A lower bound from overlapping impurity models for a C₂₀H₁₂ hydrocarbon with two pentagons and three hexagons in the Hubbard model

The molecule is C₂₀H₁₂, with the SMILES C1=CC2=CC3=CC4=CC5=CC=CC5=CC4=CC3=CC2=C1. Its 20 carbons, numbered in that order, have one π orbital each, and the 24 bonds are 1–2–…–20, 1–20, 3–19, 5–17, 7–15 and 9–13. The Hamiltonian is H = −Σ tᵢⱼhᵢⱼ + U Σ nᵢ↑nᵢ↓, where hᵢⱼ = Σσ (c†ᵢσ cⱼσ + h.c.) hops along a bond. The hopping tᵢⱼ is 0.9 on 3–19, 5–17, 7–15 and 9–13, and 1 on the other bonds, with U = 3.

We bound E₀, the lowest energy of this finite lattice model with 20 π electrons, by writing H as small impurity models plus free electrons.

Bounds are rounded outwards (lower ones down, upper ones up). Gaps and their percentages come from the printed numbers.

The Hückel levels are −2.4460, −2.2697, −1.9514, −1.5046, −1.4970, −1.2294, −0.8960, −0.8088, −0.6691, −0.3145, 0, 0.3958, 0.9265, 1.2145, 1.3592, 1.7088, 1.7092, 1.7384, 2.1294 and 2.4046, so 20 free electrons close a shell below a gap of 0.3145. The best determinant found, which breaks spin symmetry with |n↑ − n↓| up to 0.68, gives −12.809 and a matrix-product state of bond dimension 320 gives E₀ ≤ −15.068. The difference, 2.259, serves as the correlation energy.

Let P be the spin-summed density matrix of free electrons at a temperature τ. For τ = 0.7, the best of seven tried for single atoms, the chemical potential is −0.02 and the occupations, each rounded from its full value, are 1.94, 1.92, 1.88, 1.79, 1.78, 1.70, 1.56, 1.51, 1.44, 1.21, 0.99, 0.71, 0.41, 0.29, 0.25, 0.16 (×2), 0.15, 0.09 and 0.06. In P, atom i is tied to just one other orbital, its bath fᵢ ∝ Σ Pᵢⱼcⱼ over j ≠ i. Since 3n↑n↓ = 1.5(n − 1)² + 1.5(n − 1), we take from H, for each atom, the two-orbital piece 1.5(nᵢ − 1)² − vΣσ(c†ᵢσfᵢσ + h.c.) + a(nᵢ − 1) + b(Σσ f†ᵢσfᵢσ − 1), with fᵢ normalized. What remains has no interaction, and the lowest energies of all the parts add up to a lower bound, although the fᵢ overlap. A piece's lowest energy is taken over all electron numbers. Below, fᵢ is row i of 100P, rounded and without its smallest entries, for the first of the equivalent atoms; v, a and b are tuned; and the slack is the piece's mean in the symmetry-averaged trial state less its bound.

atoms | fᵢ ∝ | v | a | b | energy ≥ | slack
1, 11 | 50c₂ + 50c₂₀ − 5c₄ − 5c₁₈ − 4c₃ − 4c₁₉ | 0.55 | 0.18 | 0.24 | −0.5818 | 0.095
2, 10, 12, 20 | 50c₁ + 46c₃ − 5c₁₉ − 4c₅ − 4c₁₈ − 4c₂₀ | 0.51 | 0.25 | 0.29 | −0.5163 | 0.138
3, 9, 13, 19 | 47c₄ + 46c₂ + 38c₁₉ − 7c₁₇ − 5c₂₀ − 4c₁ − 4c₆ | 0.63 | 0.23 | 0.3 | −0.7169 | 0.121
4, 8, 14, 18 | 47c₃ + 47c₅ − 8c₁₈ − 5c₁ − 4c₇ − 4c₂₀ − 3c₁₆ | 0.5 | 0.23 | 0.16 | −0.5005 | 0.123
5, 7, 15, 17 | 47c₄ + 47c₆ + 38c₁₇ − 7c₁₅ − 7c₁₉ − 4c₂ − 4c₈ | 0.65 | 0.15 | 0.12 | −0.7510 | 0.117
6, 16 | 47c₅ + 47c₇ − 8c₁₆ − 4c₃ − 4c₉ − 3c₁₄ − 3c₁₈ | 0.53 | 0.26 | 0.15 | −0.5498 | 0.121

The 20 pieces add up to at least −12.202. H's one-body matrix less theirs has eigenvalues e = −1.532, −1.460, −1.025, −0.681, −0.651, −0.585, −0.412, −0.379, −0.265, −0.263 (twice), −0.262, −0.257, −0.248, −0.234, −0.224, −0.201, −0.155, 0.092 and 0.428, and the remainder is Σ e(n − 1) over those orbitals. With 20 electrons Σ e(n − 1) is at least −5.929, so E₀ ≥ −5.929 − 12.202 = −18.131. The 20 pieces' slacks add up to 2.428, which is 79% of the 3.063 between this and the upper bound. The pieces take so much hopping that the gap at the Fermi level shrinks from 0.3145 to almost nothing in the remainder.

With P unrounded, τ sets how far the baths reach. A piece can also be a bond with its baths (orthogonalized to it and each other), any one-body terms and tuned shares of U. Each bound is found and verified in about 0.2 s for atoms and 1.0 s for bonds, and gaps are shares of the correlation energy.

τ | neighbours' share of Σ Pᵢⱼ², i ≠ j | E₀ ≥ from 20 atoms | gap | E₀ ≥ from 24 bonds | gap
0.1 | 85% | −19.379 | 191% | −18.006 | 130%
0.2 | 89% | −18.880 | 169% | −17.580 | 111%
0.3 | 92% | −18.547 | 154% | −17.203 | 95%
0.5 | 96% | −18.206 | 139% | −16.726 | 73%
0.7 | 98% | −18.131 | 136% | −16.534 | 65%
1 | 99% | −18.230 | 140% | −16.488 | 63%
2 | 99.9% | −18.597 | 156% | −16.715 | 73%

At τ = 1, the 36 connected triples with their baths (up to six orbitals, 52 s) give E₀ ≥ −15.932, a gap of 38%. Without baths, the bounds and gaps are −27.023 (529%) for atoms, −23.942 (393%) for bonds, −20.113 (223%) for triples and −17.670 (115%) for connected sets of four. At best, −15.932 ≤ E₀ ≤ −15.068. At other U, the best of those temperatures give:

U | best determinant | E₀ ≤ | τ | E₀ ≥ from atoms | gap | τ | E₀ ≥ from bonds | gap
0.5 | −24.654 | −24.730 | 0.1 | −25.071 | 449% | 0.1 | −24.884 | 203%
1 | −22.139 | −22.450 | 0.3 | −23.376 | 298% | 0.1 | −22.912 | 149%
2 | −17.188 | −18.396 | 0.5 | −20.461 | 171% | 0.7 | −19.428 | 85%
4 | −10.008 | −12.479 | 1 | −16.129 | 148% | 1 | −14.085 | 65%
8 | −5.227 | −7.024 | 2 | −10.481 | 192% | 2 | −8.319 | 72%